A renormalized lower bound for a spin-½ chain with XX, XZ, ZX and Z terms

Each site n ∈ ℤ has a spin ½, with Pauli matrices Xₙ, Yₙ, Zₙ, and

H = Σₙ [XₙXₙ₊₁ + XₙZₙ₊₁ + ZₙXₙ₊₁ − Zₙ].

Bound the ground-state energy per site, e, by consistent marginals that a matrix-product tensor compresses.

Bounds are rounded outwards (lower ones down, upper ones up). Gaps come from the printed numbers.

Take the matrix-product state with A(↑) = [[15, 2], [−2, −6]] and A(↓) = [[−4, 8], [−8, 2]]. On the entries 11, 12, 22 of a symmetric M, its transfer map M → ΣAMAᵀ is [[241, −4, 68], [2, −166, 4], [68, −8, 40]], with leading eigenvalue 261.80. Contracting with the left and right fixed points [[0.766, −0.006], [−0.006, 0.234]] and [[0.766, 0.006], [0.006, 0.234]] (shown rounded) gives ⟨XₙXₙ₊₁⟩ = −0.2533, ⟨XₙZₙ₊₁⟩ = −0.5306, ⟨ZₙXₙ₊₁⟩ = −0.5306 and ⟨Zₙ⟩ = 0.6195, so e ≤ −1.9340. Bond dimension χ = 32 gives e ≤ −1.94343. The best product state found has −1.80425, which puts the correlation energy at about 0.13918. Gaps to −1.94343, in brackets below, are fractions of that.

Minimizing the energy over density matrices of a window whose left and right marginals agree gives e ≥ −2.450 on 2 sites (364%), −2.070 on 3 (91%), −2.015 on 4 (51%), −1.984 on 5 (29%), −1.970 on 6 (19%) and −1.961 on 7 (13%), the last in 2 s.

Beyond six sites, keep only ω = (1⊗W⊗1)ρ(1⊗W⊗1)ᵀ, of side 4χ², where W sends the inner spins to the product of their matrices: ↑↑ → [[221, 18], [−18, 32]], ↑↓ → [[−76, 124], [56, −28]], ↓↑ → [[−76, −56], [−124, −28]], ↓↓ → [[−48, −16], [16, −60]], and so on. If R and L multiply in one more spin's matrix on the right and on the left, the next length's ω′ ⪰ 0 has tr_right ω′ = (1⊗R)ω(1⊗R)ᵀ and tr_left ω′ = (L⊗1)ω(L⊗1)ᵀ. The true state meets all these conditions whatever the tensor, so each entry below is a lower bound on e. A column ends when it stalls, closes the gap or reaches a preset length.

sites | side of ρ | the tensor above | a χ = 3 tensor with energy −1.9393 | a χ = 4 tensor with energy −1.94334
8 | 256 | −1.957 (9.7%), 0.1 s | −1.957 (9.7%), 0.4 s | −1.957 (9.7%), 3 s
12 | 4096 | −1.9484 (3.6%), 0.2 s | −1.9480 (3.3%), 1 s | −1.9478 (3.1%), 12 s
16 | 65536 | −1.9465 (2.2%), 0.3 s | −1.9458 (1.7%), 2 s | −1.9452 (1.3%), 25 s
24 | 2²⁴ | −1.9458 (1.7%), 0.5 s | −1.9449 (1.1%), 3 s | −1.94383 (0.29%), 59 s
32 | 2³² | −1.9458 (1.7%), 0.7 s | −1.9449 (1.1%), 6 s | not run

Compression leaves a gap of 0.00040 at best in this table, 44 times smaller than the 0.01757 of seven full sites. A random χ = 2 tensor gives −1.95001 (4.7%) on 12 sites. Altogether −1.94383 ≤ e ≤ −1.94343. The lower bound comes from the table's entry for 24 sites and χ = 4, and the upper from the state with χ = 32, by separate certificates that are not printed.

uncertified mean | optimum on 24 sites, χ = 4 | a trial state of large χ
XₙXₙ₊₁ | −0.3121 | −0.3076
XₙZₙ₊₁ | −0.5220 | −0.5220
ZₙXₙ₊₁ | −0.5220 | −0.5220
Zₙ | 0.5878 | 0.5917